Raising a lower bound with T1 and T2 operators, a few at a time: one N=O bond and one N–H σ bond of nitroxyl with its O–N–H angle at 95°

Nitroxyl (HNO, SMILES N=O), with its O–N–H angle set to 95°. Bond lengths in Å: N–O 1.20; N–H 1.06. We keep 6 electrons in 6 localized RHF/6-31G orbitals, and freeze the other 10. Filled in the mean field: 1 = σ(N–O), 2 = σ(N–H), 3 = π(N–O). Empty: 4 = π*(N–O), 5 = σ*(N–H), 6 = σ*(N–O).

Let a_p and b_p remove an up and a down electron from orbital p, and E_pq = a_p†a_q + b_p†b_q. Then H = Σ h_pq E_pq + ½ Σ (pq|rs) (E_pq E_rs − δ_qr E_ps) is defined by these rounded integrals, with h_pq = h_qp and (pq|rs) = (qp|rs) = (rs|pq). Any others are set to zero. That can drop small repulsion integrals, apart from their mean field, which we add to h. With that and the rounding, this H is only a model of the active space. Energies are in millihartree.
h11 = −4381, h22 = −3451, h33 = −3191, h44 = −2999, h55 = −2425, h66 = −2846, h12 = −291, h15 = −55, h16 = −58, h25 = −443, h26 = −144, h34 = −95, h56 = 5
(11|11) = 906, (11|22) = 499, (11|33) = 623, (11|44) = 624, (11|55) = 465, (11|66) = 795, (22|22) = 758, (22|33) = 431, (22|44) = 491, (22|55) = 666, (22|66) = 507, (33|33) = 561, (33|44) = 568, (33|55) = 400, (33|66) = 591, (44|44) = 613, (44|55) = 453, (44|66) = 620, (55|55) = 642, (55|66) = 473, (66|66) = 760
(12|12) = 20, (13|13) = 60, (14|14) = 27, (15|15) = 16, (16|16) = 204, (23|23) = 20, (24|24) = 29, (25|25) = 177, (26|26) = 26, (34|34) = 194, (36|36) = 29, (45|45) = 17, (46|46) = 40, (56|56) = 22
(11|12) = 27, (11|16) = −46, (11|25) = 119, (11|26) = 41, (11|34) = −36, (11|56) = 13, (22|12) = 30, (22|15) = 28, (22|16) = 103, (22|25) = 51, (22|26) = 17, (22|34) = 120, (33|12) = 15, (33|16) = −41, (33|25) = 84, (33|26) = 23, (33|34) = −50, (44|12) = 14, (44|25) = 119, (44|26) = 17, (55|12) = 18, (55|15) = 21, (55|16) = 91, (55|34) = 101, (66|12) = 17, (66|16) = −19, (66|25) = 132, (66|26) = 27, (66|34) = −14
(12|15) = 15, (12|26) = 20, (12|56) = 17, (13|23) = 12, (13|24) = 14, (13|46) = 44, (14|36) = 27, (15|26) = 16, (15|56) = 17, (16|25) = 57, (16|34) = 154, (23|24) = 23, (23|45) = 15, (24|35) = 14, (24|45) = 20, (25|34) = 57, (26|34) = −12, (26|56) = 21, (35|45) = 12

E₀ is the lowest energy of this finite-basis H for 6 electrons with total spin 0. ⟨H⟩ is linear in the moments γ_pq = ⟨E_pq⟩ and Γ(pq|rs) = ⟨E_pq E_rs⟩ − δ_qr γ_ps, the spin-free one- and two-electron reduced density matrices (RDMs). As H is real, we can take the state to be real, with γ_pq = γ_qp and Γ(pq|rs) = Γ(rs|pq) = Γ(qp|sr). Minimizing ⟨H⟩ over all values of the moments that meet a chosen set of necessary conditions is a semidefinite program, and gives a lower bound (the variational 2-RDM method, or bootstrap).

Our operators are the excitations E_pq, the triplet excitations M_pq = √6 b_p†a_q, the singlet pairs S_pq = b_q a_p + b_p a_q, the triplet pairs T_pq = √6 a_q a_p, the hole pairs S† and T†, and c_p = √2 a_p and c†. The square roots only clear fractions. Averaging a state over all directions of its spin leaves γ and Γ unchanged, so we always do so, for trial states too. Then γ and Γ determine the averages of our operators' products, through ⟨a_p†a_q⟩ = γ_pq/2, ⟨a_p†b_r†b_s a_q⟩ = [2Γ(pq|rs) + Γ(ps|rq)]/6 and ⟨a_p†a_r†a_s a_q⟩ = [Γ(pq|rs) − Γ(ps|rq)]/6, and the same with a and b exchanged.

The N-representability conditions that we impose are:
- Sum rules, two for the number of electrons and one for the total spin: Σ γ_pp = 6, Σ_r Γ(pq|rr) = 5γ_pq and Σ_r Γ(pr|rq) = −γ_pq.
- The square O†O has ⟨O†O⟩ ≥ 0 for every real combination O of the operators in a chosen basis, so that their moment matrix ⟨A†B⟩ is positive semidefinite. It has a block for each type of operator, and the constant 1 counts as type E. Complete blocks give the P (S, T), Q (S†, T†) and G (E, M) conditions.

For a cubic operator O, the three-body terms cancel in the anticommutator {O†, O} = O†O + OO†, which we take as its square. So ⟨{O†, O}⟩ ≥ 0 is one more condition on the same moments (Erdahl). Cubic operators in the basis get blocks of their own, with entries ⟨{A†, B}⟩. The blocks Ec and Ma hold the products E_pq c_r (spin 1/2) and M_pq a_r (spin 3/2), and if complete they give the T2 condition. Sc and Ta hold S_pq c_r (spin 1/2) and T_pq a_r (spin 3/2), and give T1. Not all are independent, as S_pq c_r + S_qr c_p + S_rp c_q = 0.

This H is small enough to diagonalize, so we do that first. To make a trial state, we take the main kets of the exact lowest state, and optimize and round their amplitudes. This trial state, which we don't normalize, gives an upper bound. In its kets, pq creates the singlet pair a_p†b_q† + a_q†b_p†, and pp creates a_p†b_p†.
ψ = 1000|11 22 33⟩ − 216|11 22 44⟩ − 102|11 33 55⟩ − 62|22 33 66⟩ − 36|16 22 34⟩ + 25|13 22 46⟩ + 24|11 22 34⟩ + 24|11 44 55⟩ + 23|11 23 45⟩ + 23|22 44 66⟩ − 16|11 33 44⟩ − 15|11 22 66⟩ + 11|12 33 56⟩ − 11|22 33 44⟩ − 10|12 33 55⟩ + 9|11 26 34⟩ − 9|11 33 66⟩ − 8|11 25 34⟩ − 7|11 25 33⟩ − 7|16 25 33⟩ + 7|33 55 66⟩ + 6|11 25 44⟩ − 6|12 33 44⟩ + 6|16 22 44⟩ − 5|11 23 46⟩ − 5|12 33 66⟩ − 5|22 33 55⟩ + 4|11 33 56⟩ − 4|11 34 55⟩ + 4|16 25 44⟩ + 4|16 34 55⟩ + 3|11 44 66⟩ − 3|12 44 56⟩ + 3|12 44 66⟩ − 3|13 22 45⟩ − 3|13 46 55⟩ − 3|44 55 66⟩ + 2|12 44 55⟩ + 2|22 33 56⟩ − 2|23 45 66⟩ + 2|25 34 66⟩
Its energy is U ≈ −13920.640, and its correlation energy, counted from its first ket, is 112. The orbitals hold 1.98, 1.97, 1.90, 0.11, 0.03 and 0.02 electrons, each rounded separately. By the gap we mean U minus the lower bound, and by a gain or loss a rise or fall of the lower bound. We also use E₀ to judge our progress and decide when to stop.

We start with every linear and quadratic operator in the basis. The bound is then −13928.48.

At each step we look for single operators or small groups that would rule out the current minimizer, and shortlist them, mainly by cheap estimates that use ψ. We try each candidate by solving again, and keep the one that raises the bound most per operator. Those that we show or work through are picked afterwards: the winner, and a sample that favours large gains and violations. Choices are made before rounding, and ties or very near ties are broken arbitrarily. Gains, losses and computed bounds follow from the rounded gaps, so a very small gain or loss shows as zero. Moments, matrix entries, weights and other diagnostics are each rounded from unrounded values, so they can disagree in the last digits, or show as zero when small. Numbers are computed in floating point unless they are called proved. Proved bounds are rounded outwards, and the windows between them come from the printed numbers, as do percentages. By the minimizer we mean the optimal moments, taken near their analytic centre if they aren't unique.

In tables, O combines the new operators, and perhaps some already in the basis, so that its square has a negative average at the minimizer.

Steps 1 to 12, showing only what we keep:
step | gap | add | O | ⟨{O†, O}⟩ | in ψ | gain
1 | 7.84 | M22a5, M23a4, M32a4 | M22a5 − 0.7 M23a4 − 0.2 M32a4 | −0.019 | 0.0066 | 1.00
2 | 6.84 | M43a5, M52a5 | M52a5 − 0.2 M43a5 | −0.0095 | 0.0036 | 0.34
3 | 6.50 | M13a4, M32a3 | M13a4 + 0.6 M22a5 + 0.3 M32a3 − 0.1 M32a4 | −0.010 | 0.0091 | 0.28
4 | 6.22 | M41a4, M52a6, M61a6, M62a6 | M61a6 + 0.4 M41a4 − 0.3 M62a6 − 0.2 M52a6 | −0.014 | 0.0034 | 0.70
5 | 5.52 | M61a5 | M52a5 − 0.3 M61a5 − 0.2 M62a6 − 0.1 M43a5 | −0.0033 | 0.0039 | 0.18
6 | 5.34 | M53a4 | M53a4 + 0.8 M52a5 − 0.1 M43a5 | −0.0049 | 0.0060 | 0.17
7 | 5.17 | M11a2 | M52a5 + 0.6 M11a2 − 0.4 M62a6 − 0.2 M32a3 − 0.2 M61a5 − 0.1 M43a5 | −0.0028 | 0.0059 | 0.16
8 | 5.01 | M34a5 | M53a4 + 0.4 M43a5 − 0.1 M34a5 | −0.0083 | 0.0092 | 0.11
9 | 4.90 | M51a6 | M53a4 + 0.6 M51a6 + 0.3 M43a5 − 0.08 M34a5 | −0.0025 | 0.0054 | 0.17
10 | 4.73 | M11a6, M33a6, M43a6, M44a6, M55a6 | M11a6 − 0.6 M44a6 − 0.6 M55a6 + 0.1 M33a6 + 0.1 M43a6 | −0.0072 | 0.0035 | 0.56
11 | 4.17 | M12a6 | M11a6 − 0.6 M44a6 − 0.6 M55a6 − 0.4 M22a5 + 0.2 M12a6 + 0.05 M43a6 | −0.0012 | 0.0034 | 0.11
12 | 4.06 | M51a5 | M51a5 + 0.8 M51a6 + 0.3 M52a6 | −0.0048 | 0.0066 | 0.11

The dual solution is a certificate: it writes ⟨H⟩ as the bound plus nonnegative terms, such as weighted squares. A term's slack is its value in ψ, so the slacks add up to the gap and show where the bound, or ψ, falls short. In a tight certificate, an operator's square can therefore have a large weight only if the operator nearly annihilates ψ. A certificate's split into squares isn't unique, so squares that we quote in different places can come from different splits.

Step 13. The gap is 3.95. We try 45 candidates, and show 6.
Terms with most slack, taking at most one from each block: the square of E16 + 0.8 E34 + 0.56 E22 − 1.19 + … with weight 265 has 0.9; the square of M53a4 + 0.91 M51a6 + 0.26 M52a5 + 0.23 M51a5 + … with weight 57 has 0.29.
The off-diagonal moments that lower the minimizer's energy most, relative to ψ, are Γ(16|16) = −0.139 (−0.126 in ψ; coefficient 204 in ⟨H⟩, counting every term with this moment), Γ(34|34) = −0.420 (−0.408 in ψ; coefficient 194 in ⟨H⟩), γ26 = 0.008 (0.001 in ψ; coefficient −288 in ⟨H⟩) and Γ(16|34) = −0.192 (−0.186 in ψ; coefficient 308 in ⟨H⟩).
Gains from some candidates: M21a5 → 0.08; M21a5, M21a6 and M22a6 → 0.14; M21a6 and M31a4 → 0.14; M34a6 → 0.05; T14a5 and T24a5 → 0.04; T14a6 and T24a5 → 0.02.
A larger group can help where its members can't. So when progress is slow, we may also add many of a block's operators at once, and repeatedly drop those that the certificate needs least. Of the groups along the way that are small enough for one step (never over 14) and keep over 15% of the gain that the pruning starts with, we take the one that gains most per operator. Blocks that are hardly violated or lack fewer than four operators are left out. A dash means that the operators added gain too little to be worth pruning, or that pruning left no such group. In blocks Ec, Ma and Sc the pruning starts from only 64 of the missing operators.
block | lowest eigenvalue if complete | missing operators | gain from all | group left by pruning | its gain | per operator
Ec | −0.014 | 216 | 3.54 | – | – | –
Ma | −0.010 | 67 | 1.65 | M21a5, M31a3, M34a6, M51a2 | 0.38 | 0.10
Sc | −0.015 | 90 | 2.05 | S33c2, S34c6, S44c2, S55c1, S55c2, S66c1, S66c2 | 0.45 | 0.064
Ta | −0.0037 | 20 | 0.15 | – | – | –
We keep M21a5, M31a3, M34a6 and M51a2.

Steps 14 to 17, showing only what we keep:
step | gap | add | O | ⟨{O†, O}⟩ | in ψ | gain
14 | 3.57 | M21a6, M31a4 | M21a6 + 0.6 M23a4 − 0.3 M33a6 + 0.1 M12a6 − 0.1 M31a4 + 0.05 M32a4 | −0.0020 | 0.0032 | 0.17
15 | 3.40 | M61a2 | M21a6 − 0.9 M11a6 − 0.44 M33a6 − 0.024 M61a2 + 0.02 M51a2 − 0.01 M34a6 | −0.00049 | 0.0049 | 0.07
16 | 3.33 | M41a3 | (no short one found with round coefficients and a sizeable violation) | – | – | 0.07
17 | 3.26 | M12a5 | (no short one found with round coefficients and a sizeable violation) | – | – | 0.06

Step 18. The gap is 3.20. We try 33 candidates, and show 7.
Slack in each block or other part of the certificate, leaving out any that rounds to zero: E 1.60, M 0.27, S 0.15, S† 0.31, Ma 0.87.
add | O | ⟨{O†, O}⟩ | in ψ | gain
M32a5, M42a5, M54a5 | M32a5 − 0.7 M54a5 − 0.6 M42a5 | −0.0024 | 0.0058 | 0.01
M42a3 | M21a6 + M23a4 + 0.2 M22a5 − 0.15 M32a4 + 0.055 M42a3 − 0.02 M61a2 | −0.00052 | 0.0036 | 0.07
S16c4, S25c4, S44c3 | S44c3 − 0.5 S25c4 − 0.3 S16c4 | −0.0049 | 0.0023 | 0.03
S25c4, S44c3, S55c3 | S25c4 − S44c3 − 0.1 S55c3 | −0.0062 | 0.0069 | 0.02
T12a4, T13a6, T23a5 | T13a6 + 0.6 T23a5 − 0.1 T12a4 | −0.0021 | 0.0012 | 0.08
T13a6, T14a5, T23a5 | T13a6 + T23a5 − 0.1 T14a5 | −0.0030 | 0.0021 | 0.05
T13a6, T23a5 | T13a6 + 0.9 T23a5 | −0.0023 | 0.0016 | 0.04
We keep M42a3, which takes two electrons from σ(N–H) and π(N–O) and puts one into π*(N–O).

Step 19. The gap is 3.13. We try 32 candidates, and show 5.
The minimizer has γ44 = 0.109 (0.105 in ψ). For A = S44c3, B = S25c4 and C = S16c4,
⟨{A†, A}⟩ = 8 − 4γ33 − 8γ44 + 4Γ(33|44) + 4Γ(44|44) = 0.0020
⟨{A†, B}⟩ = −2Γ(23|54) − 2Γ(24|53) = 0.0072, ⟨{B†, B}⟩ = 4 − 2γ22 − 2γ44 − 2γ55 + Γ(22|44) + 2Γ(22|55) + 2Γ(25|52) + Γ(44|55) = 0.010
⟨{A†, C}⟩ = −2Γ(13|64) − 2Γ(14|63) = 0.010, ⟨{B†, C}⟩ = 2Γ(12|65) + 2Γ(15|62) = −0.004, ⟨{C†, C}⟩ = 4 − 2γ11 − 2γ44 − 2γ66 + Γ(11|44) + 2Γ(11|66) + 2Γ(16|61) + Γ(44|66) = 0.041
So O = A − 0.5B − 0.3C has ⟨{O†, O}⟩ = −0.0062, against 0.0023 in ψ.
Adding S16c4, S25c4 and S44c3 gains 0.03, though none of them helps alone.
Other candidates:
add | O | ⟨{O†, O}⟩ | in ψ | gain
M44a5 | (no short one found with round coefficients and a sizeable violation) | – | – | 0.05
S34c6, S56c2, S66c1 | S66c1 + 0.5 S56c2 − 0.2 S34c6 | −0.0020 | 0.0024 | 0.03
T12a4, T13a6, T23a5 | T13a6 + 0.6 T23a5 − 0.1 T12a4 | −0.0021 | 0.0012 | 0.08
T13a6, T23a5 | T13a6 + 0.9 T23a5 | −0.0021 | 0.0016 | 0.03
We keep M44a5, which takes two electrons from π*(N–O) and σ*(N–H) and puts one into π*(N–O).

Step 20. The gap is 3.08. We try 31 candidates, and show 7.
The minimizer has γ44 = 0.109 (0.105 in ψ). For A = T24a5, B = T14a6 and C = T35a6,
⟨{A†, A}⟩ = 6 − 3γ22 − 3γ44 − 3γ55 + Γ(22|44) + Γ(22|55) − Γ(24|42) − Γ(25|52) + Γ(44|55) − Γ(45|54) = 0.0014
⟨{A†, B}⟩ = Γ(12|65) − Γ(15|62) = −0.0024, ⟨{B†, B}⟩ = 6 − 3γ11 − 3γ44 − 3γ66 + Γ(11|44) + Γ(11|66) − Γ(14|41) − Γ(16|61) + Γ(44|66) − Γ(46|64) = 0.0015
⟨{A†, C}⟩ = −Γ(23|46) + Γ(26|43) = −0.024, ⟨{B†, C}⟩ = Γ(13|45) − Γ(15|43) = 0.008, ⟨{C†, C}⟩ = 6 − 3γ33 − 3γ55 − 3γ66 + Γ(33|55) + Γ(33|66) − Γ(35|53) − Γ(36|63) + Γ(55|66) − Γ(56|65) = 0.30
So O = A + 0.6B + 0.06C has ⟨{O†, O}⟩ = −0.0022, against 0.00066 in ψ.
Adding T14a6, T24a5 and T35a6 gains 0.06, though none of them helps alone.
Other candidates:
add | O | ⟨{O†, O}⟩ | in ψ | gain
M42a5, M52a4, M53a5 | M53a5 − 0.8 M42a5 + 0.2 M52a4 | −0.0043 | 0.0053 | 0.03
M65a6 | (no short one found with round coefficients and a sizeable violation) | – | – | 0.06
S11c5, S11c6, S22c5 | S22c5 − 0.5 S11c6 − 0.2 S11c5 | −0.0016 | 0.0043 | 0.02
S16c4, S25c4, S44c3 | S44c3 − 0.5 S25c4 − 0.3 S16c4 | −0.0049 | 0.0023 | 0.03
T13a6, T23a5 | T13a6 + T23a5 | −0.0019 | 0.0017 | 0.03
T14a6, T23a6, T24a5 | T14a6 + T24a5 − 0.1 T23a6 | −0.0024 | 0.0021 | 0.04
We keep M65a6, which takes two electrons from σ*(N–H) and σ*(N–O) and puts one into σ*(N–O).

Step 21. The gap is 3.02. We try 30 candidates, and show 5.
Gains from some candidates: M25a6 → 0.03; M62a5 → 0.03; M63a4 → 0.02; T12a4, T13a6 and T23a5 → 0.07; T13a6 and T23a5 → 0.03.
We again add many operators at once and prune them. In blocks Ec and Sc the pruning starts from only 64 of the missing operators.
block | lowest eigenvalue if complete | missing operators | gain from all | group left by pruning | its gain | per operator
Ec | −0.012 | 216 | 2.61 | – | – | –
Ma | −0.0077 | 55 | 0.72 | M23a5, M24a5, M25a6, M32a5, M41a6, M42a5, M52a4, M53a5, M61a4, M62a5 | 0.35 | 0.035
Sc | −0.0094 | 90 | 1.26 | S33c2, S34c6, S44c2, S55c1, S55c2, S66c1, S66c2 | 0.25 | 0.036
Ta | −0.0031 | 20 | 0.15 | T12a4, T13a6, T23a5 | 0.07 | 0.023
We keep S33c2, S34c6, S44c2, S55c1, S55c2, S66c1 and S66c2.

Step 22. The gap is 2.768. We try 48 candidates, and show 7.
Off the diagonal, the energy is lowered most by Γ(16|34) = −0.195 (−0.186 in ψ; coefficient 308 in ⟨H⟩), γ26 = 0.008 (0.001 in ψ; coefficient −288 in ⟨H⟩), Γ(16|22) = −0.019 (−0.012 in ψ; coefficient 206 in ⟨H⟩) and Γ(25|34) = −0.089 (−0.076 in ψ; coefficient 114 in ⟨H⟩).
Gains from some candidates: M11a5 → 0.007; M25a6 → 0.045; M33a5 → 0.007; M62a5 → 0.033; M63a4 → 0.036; S22c1 → 0.071; S22c5 → 0.005.
We again add many operators at once and prune them. In blocks Ec and Sc the pruning starts from only 64 of the missing operators.
block | lowest eigenvalue if complete | missing operators | gain from all | group left by pruning | its gain | per operator
Ec | −0.012 | 216 | 2.354 | – | – | –
Ma | −0.0065 | 55 | 0.528 | M12a4, M22a4, M23a5, M23a6, M25a6, M32a5, M42a5, M52a3, M53a5, M62a3, M62a5 | 0.201 | 0.018
Sc | −0.0083 | 83 | 1.012 | S11c2, S11c6, S12c6, S13c4, S22c5, S22c6, S25c1, S25c6, S33c1, S33c6, S44c1, S44c5, S55c6 | 0.532 | 0.041
Ta | −0.0023 | 20 | 0.072 | – | – | –
We keep S22c1, which takes three electrons from σ(N–O) and σ(N–H).

Step 23. The gap is 2.697. We try 48 candidates, and show 6.
Terms with most slack: the square of E16 + 0.59 E34 + 0.47 E22 − 1.08 + … with weight 371 has 0.8; the square of M23a4 + 0.81 M21a6 + 0.72 M11a6 + 0.45 M52a5 + … with weight 42 has 0.17.
The minimizer has γ44 = 0.109 (0.105 in ψ). For A = S44c3, B = S25c4 and C = S46c1,
⟨{A†, A}⟩ = 8 − 4γ33 − 8γ44 + 4Γ(33|44) + 4Γ(44|44) = 0.0034
⟨{A†, B}⟩ = −2Γ(23|54) − 2Γ(24|53) = 0.0046, ⟨{B†, B}⟩ = 4 − 2γ22 − 2γ44 − 2γ55 + Γ(22|44) + 2Γ(22|55) + 2Γ(25|52) + Γ(44|55) = 0.0114
⟨{A†, C}⟩ = 2Γ(13|64) = −0.0087, ⟨{B†, C}⟩ = −Γ(12|65) − Γ(15|62) = 0.0018, ⟨{C†, C}⟩ = 4 − 2γ11 − 2γ44 − 2γ66 + Γ(11|44) + Γ(11|66) + 2Γ(44|66) + 2Γ(46|64) = 0.033
So O = A − 0.4B + 0.3C has ⟨{O†, O}⟩ = −0.0011, against 0.0021 in ψ.
Adding S25c4, S44c3 and S46c1 gains 0.002, though none of them helps alone.
Other candidates:
add | O | ⟨{O†, O}⟩ | in ψ | gain
S11c2 | S66c1 − 0.2 S34c6 + 0.12 S66c2 + 0.012 S11c2 + 0.01 S22c1 | −0.00053 | 0.0010 | 0.056
S25c6 | S66c1 − 0.8 S25c6 − 0.3 S34c6 + 0.3 S55c1 + 0.03 S22c1 | −0.0027 | 0.0051 | 0.036
S33c6, S34c1 | S66c1 − 0.4 S34c1 − 0.3 S34c6 + 0.14 S33c6 + 0.01 S22c1 | −0.0017 | 0.0047 | 0.034
T14a5, T23a5, T35a6 | T23a5 − 0.5 T14a5 + 0.2 T35a6 | −0.0015 | 0.0053 | 0.007
T23a5, T24a5, T35a6 | T24a5 + 0.6 T23a5 + 0.1 T35a6 | −0.0012 | 0.0020 | 0.010
We keep S11c2, which takes three electrons from σ(N–O) and σ(N–H).

Step 24. The gap is 2.641. We try 48 candidates, and show 9.
The minimizer has γ66 = 0.0232 (0.0213 in ψ). For A = T13a6, B = T14a6 and C = T12a4,
⟨{A†, A}⟩ = 6 − 3γ11 − 3γ33 − 3γ66 + Γ(11|33) + Γ(11|66) − Γ(13|31) − Γ(16|61) + Γ(33|66) − Γ(36|63) = 0.0018
⟨{A†, B}⟩ = −3γ34 + Γ(11|34) − Γ(13|41) + Γ(34|66) − Γ(36|64) = 0.0010, ⟨{B†, B}⟩ = 6 − 3γ11 − 3γ44 − 3γ66 + Γ(11|44) + Γ(11|66) − Γ(14|41) − Γ(16|61) + Γ(44|66) − Γ(46|64) = 0.0024
⟨{A†, C}⟩ = Γ(23|46) − Γ(26|43) = 0.0248, ⟨{B†, C}⟩ = 3γ26 − Γ(11|26) + Γ(12|61) + Γ(24|46) − Γ(26|44) = −0.008, ⟨{C†, C}⟩ = 6 − 3γ11 − 3γ22 − 3γ44 + Γ(11|22) + Γ(11|44) − Γ(12|21) − Γ(14|41) + Γ(22|44) − Γ(24|42) = 0.30
So O = A − 0.5B − 0.1C has ⟨{O†, O}⟩ = −0.0014, against 0.0018 in ψ.
Adding T12a4, T13a6 and T14a6 gains 0.012, though none of them helps alone.
Other candidates:
add | O | ⟨{O†, O}⟩ | in ψ | gain
M25a6 | (no short one found with round coefficients and a sizeable violation) | – | – | 0.045
S14c3 | S66c1 + 0.4 S14c3 − 0.2 S34c6 + 0.1 S66c2 + 0.01 S11c2 + 0.01 S22c1 | −0.0010 | 0.0025 | 0.016
S25c6 | S25c6 − S66c1 + 0.3 S34c6 − 0.3 S55c1 − 0.03 S22c1 | −0.0034 | 0.0055 | 0.043
S25c6, S56c2 | S66c1 − 0.9 S25c6 + 0.9 S56c2 + 0.6 S55c1 − 0.3 S34c6 + 0.04 S22c1 | −0.010 | 0.0075 | 0.075
S33c6, S34c1 | S66c1 − 0.5 S34c1 − 0.4 S34c6 + 0.2 S33c6 − 0.1 S55c1 | −0.0025 | 0.0064 | 0.039
S44c1 | S66c1 + 0.1 S66c2 − 0.08 S44c1 + 0.01 S11c2 + 0.01 S22c1 | −0.00036 | 0.00071 | 0.021
S56c1 | S55c2 + 0.22 S56c1 + 0.2 S55c1 − 0.19 S44c2 − 0.045 S33c2 + 0.028 S22c1 | −0.000045 | 0.0016 | 0.001
T23a5, T24a5, T35a6 | T24a5 + 0.5 T23a5 + 0.1 T35a6 | −0.0013 | 0.0018 | 0.012
We keep M25a6, which takes two electrons from σ*(N–H) and σ*(N–O) and puts one into σ(N–H).

Step 25. The gap is 2.596. We try 48 candidates, and show 5.
The minimizer has γ66 = 0.0232 (0.0213 in ψ). For A = S56c2, B = S66c1, C = S34c6 and D = S55c1,
⟨{A†, A}⟩ = 4 − 2γ22 − 2γ55 − 2γ66 + Γ(22|55) + Γ(22|66) + 2Γ(55|66) + 2Γ(56|65) = 0.00944
⟨{A†, B}⟩ = 2Γ(12|65) = −0.00388, ⟨{B†, B}⟩ = 8 − 4γ11 − 8γ66 + 4Γ(11|66) + 4Γ(66|66) = 0.00443
⟨{A†, C}⟩ = −Γ(23|54) − Γ(24|53) = 0.00245, ⟨{B†, C}⟩ = −2Γ(13|64) − 2Γ(14|63) = 0.00994, ⟨{C†, C}⟩ = 4 − 2γ33 − 2γ44 − 2γ66 + 2Γ(33|44) + Γ(33|66) + 2Γ(34|43) + Γ(44|66) = 0.0469
⟨{A†, D}⟩ = 2Γ(12|56) = −0.0340, ⟨{B†, D}⟩ = 4Γ(56|56) = 0.0108, ⟨{C†, D}⟩ = 0, ⟨{D†, D}⟩ = 8 − 4γ11 − 8γ55 + 4Γ(11|55) + 4Γ(55|55) = 0.152
So O = A + B − 0.3C + 0.14D has ⟨{O†, O}⟩ = −0.00062, against 0.0040 in ψ.
Adding S56c2 gains 0.045.
Other candidates:
add | O | ⟨{O†, O}⟩ | in ψ | gain
M62a5 | (no short one found with round coefficients and a sizeable violation) | – | – | 0.050
S16c4, S25c4, S44c3 | S44c3 − 0.5 S25c4 − 0.3 S16c4 | −0.0020 | 0.0023 | 0.007
S25c6 | S25c6 − S66c1 + 0.3 S34c6 − 0.3 S55c1 − 0.03 S22c1 | −0.0040 | 0.0055 | 0.048
T23a5, T24a5, T35a6 | T24a5 + 0.4 T23a5 + 0.1 T35a6 | −0.0012 | 0.0017 | 0.012
We keep M62a5, which takes two electrons from σ(N–H) and σ*(N–H) and puts one into σ*(N–O). Since M62a5 takes an electron from the nearly empty σ*(N–H), and its adjoint takes an electron from the nearly empty σ*(N–O), both nearly annihilate ψ, and its square averages to only 0.0046 there. The new certificate has M62a5 in the square of M52a5 − 0.48 M61a6 + 0.39 M43a6 − 0.25 M62a5 + …, with weight 69.

Step 26. The gap is 2.546. We try 48 candidates, and show 6.
The minimizer has γ66 = 0.0231 (0.0213 in ψ) and Γ(36|46) = 0.0008 (−0.0007 in ψ; coefficient 0 in ⟨H⟩). For A = S66c1, B = S34c1, C = S44c1 and D = S33c6,
⟨{A†, A}⟩ = 8 − 4γ11 − 8γ66 + 4Γ(11|66) + 4Γ(66|66) = 0.0044
⟨{A†, B}⟩ = 4Γ(36|46) = 0.0033, ⟨{B†, B}⟩ = 4 − 2γ11 − 2γ33 − 2γ44 + Γ(11|33) + Γ(11|44) + 2Γ(33|44) + 2Γ(34|43) = 0.0484
⟨{A†, C}⟩ = 4Γ(46|46) = 0.0351, ⟨{B†, C}⟩ = −4γ34 + 2Γ(11|34) + 4Γ(34|44) = −0.041, ⟨{C†, C}⟩ = 8 − 4γ11 − 8γ44 + 4Γ(11|44) + 4Γ(44|44) = 0.404
⟨{A†, D}⟩ = −4Γ(13|63) = 0.0020, ⟨{B†, D}⟩ = 2Γ(16|43) = 0.112, ⟨{C†, D}⟩ = 0, ⟨{D†, D}⟩ = 8 − 8γ33 − 4γ66 + 4Γ(33|33) + 4Γ(33|66) = 0.40
So O = A − 0.4B − 0.13C + 0.1D has ⟨{O†, O}⟩ = −0.0016, against 0.0044 in ψ.
Adding S33c6, S34c1 and S44c1 gains 0.067, and separately they gain 0.010, 0.008 and 0.028.
Other candidates:
add | O | ⟨{O†, O}⟩ | in ψ | gain
S11c6, S33c6, S34c1 | S66c1 − 0.5 S34c1 + 0.4 S11c6 − 0.4 S34c6 + 0.17 S33c6 − 0.1 S55c1 | −0.0025 | 0.0060 | 0.036
S14c3 | S66c1 + 0.3 S14c3 − 0.2 S34c6 + 0.1 S66c2 + 0.01 S11c2 + 0.01 S22c1 | −0.00057 | 0.0019 | 0.012
S25c6 | S25c6 − S66c1 + 0.3 S34c6 − 0.3 S55c1 − 0.03 S22c1 | −0.0025 | 0.0055 | 0.051
S25c6, S33c6, S34c1 | S66c1 − 0.4 S25c6 − 0.4 S34c1 − 0.4 S34c6 + 0.15 S33c6 | −0.0025 | 0.0052 | 0.084
T23a5, T24a5, T35a6 | T24a5 + 0.4 T23a5 + 0.1 T35a6 | −0.0010 | 0.0017 | 0.010
We keep S25c6, which takes three electrons from σ(N–H), σ*(N–H) and σ*(N–O). Since S25c6 takes an electron from the nearly empty σ*(N–O), and its adjoint puts an electron into the nearly full σ(N–H), both nearly annihilate ψ, and its square averages to only 0.011 there. The new certificate has S25c6 in the square of S66c1 − 0.6 S55c2 − 0.23 S25c6 − 0.23 S34c6 + …, with weight 76, and its cross terms with S25c6 supply 16 of the coefficient 30 of Γ(23|54) in ⟨H⟩.

At steps 1, 2, 3, 10 and 14 we also tried adding many operators at once and pruning them, but got no better small group. With 47 operators added, the bound is −13923.135 and the gap is 2.495. We stop here, after trying two more steps and undoing them, because they gain little per operator. The first one's best candidate, S34c1, S44c1 and S56c2, would gain 0.091, which is only 0.030 per operator. Adding many operators at once and pruning them gives no better small group.

Gains from completing one block: Ec → 2.081; Ma → 0.350; Sc → 0.756; Ta → 0.034.
Completing every cubic block would leave a gap of 0.413.

To see which of the first 18 choices still matter, we take each out of the final basis in turn:
operators | gain when added | loss if removed now
M22a5, M23a4, M32a4 | 1.00 | 0.51
M43a5, M52a5 | 0.34 | 0.54
M13a4, M32a3 | 0.28 | 0.214
M41a4, M52a6, M61a6, M62a6 | 0.70 | 1.11
M61a5 | 0.18 | 0.166
M53a4 | 0.17 | 0.025
M11a2 | 0.16 | 0.052
M34a5 | 0.11 | 0.094
M51a6 | 0.17 | 0.034
M11a6, M33a6, M43a6, M44a6, M55a6 | 0.56 | 0.72
M12a6 | 0.11 | 0.070
M51a5 | 0.11 | 0.046
M21a5, M31a3, M34a6, M51a2 | 0.38 | 0.322
M21a6, M31a4 | 0.17 | 0.256
M61a2 | 0.07 | 0.055
M41a3 | 0.07 | 0.091
M12a5 | 0.06 | 0.037
M42a3 | 0.07 | 0.081

Call an orbital full if it holds over 1.5 electrons in ψ, empty if under 0.5, and otherwise half-full. This is what the bound loses when a whole class of operators is taken out of the basis, leaving aside the constant and any linear operators:
block | takes electrons from | puts them into | operators | loss
Ma | full, full | full | 3 | 0.260
Ma | empty, full | full | 11 | 0.92
Ma | empty, empty | full | 3 | 0.242
Ma | full, full | empty | 4 | 0.305
Ma | empty, full | empty | 12 | 2.00
Ma | empty, empty | empty | 4 | 0.144
Sc | full, full, full | – | 3 | 0.277
Sc | empty, empty, full | – | 7 | 0.422

The sum-of-squares certificate for the conditions that we chose, rounded to rational numbers and verified in exact arithmetic, proves E₀ ≥ −13923.135. These are some of its main squares:
weight | operator | slack
688 | E16 + 0.26 E34 + 0.22 E22 − 0.54 + … | 0.49
157 | M61a6 + 0.21 M41a4 − 0.2 M43a6 + 0.15 M51a5 + … | 0.13
123 | M52a5 + 0.46 M22a5 + 0.24 M41a4 + 0.22 M21a6 + … | 0.13
87 | S66c1 − 0.75 S55c2 − 0.22 S34c6 − 0.2 S25c6 + … | 0.10
31 | M21a6 + 0.85 M23a4 − 0.48 M31a4 − 0.45 M33a6 + … | 0.11
7.0 | M31a4 + 0.98 M33a6 − 0.66 M51a6 − 0.65 M13a4 + … | 0.07

With the trial state, we have proved −13923.135 ≤ E₀ ≤ −13920.639, a window of 2.496, or 2.2% of ψ's correlation energy. Our earlier diagonalization gave E₀ ≈ −13920.796, so the lower bound is off by 2.339 and the upper by 0.157.